A sum of squares for a multi-spin Ising model in a transverse field on an infinite chain with bonds up to third neighbours

Each site has a spin ½ with Pauli matrices X, Y, Z, and a string is a product of these. H is the sum of h over all shifts of the site numbers. Enclose the ground-state energy per site, e₀, for
  (a) h = 2Z₁Z₂Z₃ + 4Z₁Z₂Z₄ + Z₁Z₃Z₄ − X₁
  (b) h = 2Z₁Z₂Z₃ + 2Z₁Z₂Z₄ + 4Z₁Z₃Z₄ − 3X₁
  (c) h = Z₁Z₂Z₃ + Z₁Z₂Z₄ + 2Z₁Z₃Z₄ − X₁

Bounds are rounded outwards (lower ones down, upper ones up). Unless stated otherwise, percentages come from the rounded numbers as printed.

(a) Giving each term its own lowest eigenvalue, e₀ ≥ −8. The aim is to write the energy as a constant plus squares A†A, whose means cannot be negative. H is unchanged by shifts. Average the ground state over them, and write ≃ between operators that then have equal means. In A†A, two strings with real coefficients leave a cross term only if they commute, and a relative factor i reverses that. Take
  A₁ = 6 + 10Z₁Z₂Z₄ + iZ₁Y₂Z₃ − 2iZ₁Y₂Z₄ − iY₁Z₃Z₄ + 4Z₃Z₄
    A₁†A₁ = 158 + 120Z₁Z₂Z₄ + 44Z₃Z₄ + 20X₂Z₃Z₄ − 40X₂ − 20X₁Z₂Z₃ + 80Z₁Z₂Z₃ ≃ 158 + 120Z₁Z₂Z₄ + 44Z₁Z₂ − 40X₁ + 80Z₁Z₂Z₃
Let W = A₁†A₁, and compare it with the energy term by term:
operator | coefficient in W | in 40h
Z₁Z₂Z₃ | 80 | 80
Z₁Z₂Z₄ | 120 | 160
Z₁Z₃Z₄ | 0 | 40
X₁ | −40 | −40
Z₁Z₂ | 44 | 0
1 | 158 | 0
So 40h ≃ W − 158 + 40Z₁Z₂Z₄ + 40Z₁Z₃Z₄ − 44Z₁Z₂. As ⟨W⟩ ≥ 0 and no string's mean exceeds 1 in size, e₀ ≥ (−158 − 40 − 40 − 44)/40 = −7.05.

For an upper bound, take the state (unnormalized, with Z = 1 on ↑), repeated every two sites:
  |↓↓⟩ on sites 2 and 3, with ⟨X₂⟩ = ⟨X₃⟩ = 0, ⟨Z₂⟩ = ⟨Z₃⟩ = −1, ⟨Z₂Z₃⟩ = 1
A term's mean is the product of its parts' means in the blocks. The terms of h and of its shift by 1 give e₀ ≤ [2·(−1) + 4·(−1)·(−1)·(−1) + (−1)·(−1)·(−1) + 2·(−1) + 4·(−1) − 1]/2 = −7.

Hence −7.05 ≤ e₀ ≤ −7, a gap of 0.71% of the trial energy's depth below the spectrum's mean (at 0). A ring of 12 sites gives −7.024 (uncertified).

(b) Term by term, e₀ ≥ −11. Average as before. Take
  A₁ = 2Z₁ − 2Z₂ − iY₁
    A₁†A₁ = 9 − 8Z₁Z₂ − 4X₁
  A₂ = 4 + Z₁Z₂Z₄ + 2Z₁Z₃Z₄ + Z₂Z₃Z₄ − X₄
    A₂² = 23 + 8Z₁Z₂Z₄ + 16Z₁Z₃Z₄ + 8Z₂Z₃Z₄ − 8X₄ + 4Z₂Z₃ + 2Z₁Z₃ + 4Z₁Z₂ ≃ 23 + 8Z₁Z₂Z₄ + 16Z₁Z₃Z₄ + 8Z₁Z₂Z₃ − 8X₁ + 8Z₁Z₂ + 2Z₁Z₃
Let W = A₁†A₁ + A₂²:
operator | in W | in 4h
Z₁Z₂Z₃ | 8 | 8
Z₁Z₂Z₄ | 8 | 8
Z₁Z₃Z₄ | 16 | 16
X₁ | −4 − 8 = −12 | −12
Z₁Z₂ | −8 + 8 = 0 | 0
Z₁Z₃ | 2 | 0
1 | 9 + 23 = 32 | 0
So 4h ≃ W − 32 − 2Z₁Z₃. Thus e₀ ≥ (−32 − 2)/4 = −17/2 = −8.5.

For an upper bound, take the state, repeated every two sites:
  |↓↓⟩ on sites 1 and 4, with ⟨X₁⟩ = ⟨X₄⟩ = 0, ⟨Z₁⟩ = ⟨Z₄⟩ = −1, ⟨Z₁Z₄⟩ = 1
The terms of h and of its shift by 1 give e₀ ≤ [2·(−1)·(−1)·(−1) + 2·(−1) + 4·(−1) + 2·(−1)·(−1)·(−1) + 2·(−1)·(−1)·(−1) + 4·(−1)·(−1)·(−1)]/2 = −8.

Hence −8.5 ≤ e₀ ≤ −8, a gap of 6.3% of the trial energy's depth below the spectrum's mean (at 0). A ring of 12 sites gives −8.189. Of the unrounded lower bound's slack in that ring, in shares rounded to add up, the squares in turn hold 50%, 47%, and the leftover terms 3%.

(c) Term by term, e₀ ≥ −5. Average as before. Take
  A₁ = 6 + 2Z₁Z₂Z₄ + 4Z₁Z₃Z₄ − X₁ − iZ₁Z₃Y₄
    A₁†A₁ = 58 + 24Z₁Z₂Z₄ + 48Z₁Z₃Z₄ − 12X₁ + 16Z₂Z₃ − 4Z₂Z₃X₄ − 8X₄ + 2Y₁Z₃Y₄ ≃ 58 + 24Z₁Z₂Z₄ + 48Z₁Z₃Z₄ − 20X₁ + 16Z₁Z₂ − 4Z₁Z₂X₃ + 2Y₁Z₃Y₄
  A₂ = 2 − 5X₄ + iY₁Z₃Z₄ + 5iZ₃Y₄Z₅ − 2Z₂Z₃
    A₂†A₂ = 59 − 20X₄ − 8Z₂Z₃ − 10Y₁Z₃Y₄ + 50Z₃Z₄Z₅ + 20Z₂Z₃X₄ ≃ 59 − 20X₁ − 8Z₁Z₂ − 10Y₁Z₃Y₄ + 50Z₁Z₂Z₃ + 20Z₁Z₂X₃
Let W = 5A₁†A₁ + A₂†A₂:
operator | in W | in 120h
Z₁Z₂Z₃ | 50 | 120
Z₁Z₂Z₄ | 5·24 = 120 | 120
Z₁Z₃Z₄ | 5·48 = 240 | 240
X₁ | 5·(−20) − 20 = −120 | −120
Z₁Z₂ | 5·16 − 8 = 72 | 0
Z₁Z₂X₃ | 5·(−4) + 20 = 0 | 0
Y₁Z₃Y₄ | 5·2 − 10 = 0 | 0
1 | 5·58 + 59 = 349 | 0
So 120h ≃ W − 349 + 70Z₁Z₂Z₃ − 72Z₁Z₂. Thus e₀ ≥ (−349 − 70 − 72)/120 = −491/120 ≥ −4.0917.

For an upper bound, take the state, repeated every two sites:
  |↓↓⟩ on sites 1 and 4, with ⟨X₁⟩ = ⟨X₄⟩ = 0, ⟨Z₁⟩ = ⟨Z₄⟩ = −1, ⟨Z₁Z₄⟩ = 1
The terms of h and of its shift by 1 give e₀ ≤ [(−1)·(−1)·(−1) − 1 + 2·(−1) + (−1)·(−1)·(−1) + (−1)·(−1)·(−1) + 2·(−1)·(−1)·(−1)]/2 = −4.

Hence −4.0917 ≤ e₀ ≤ −4, a gap of 2.3% of the trial energy's depth below the spectrum's mean (at 0). A ring of 12 sites gives −4.042. The squares hold 53%, 26%, and the leftover terms 21%.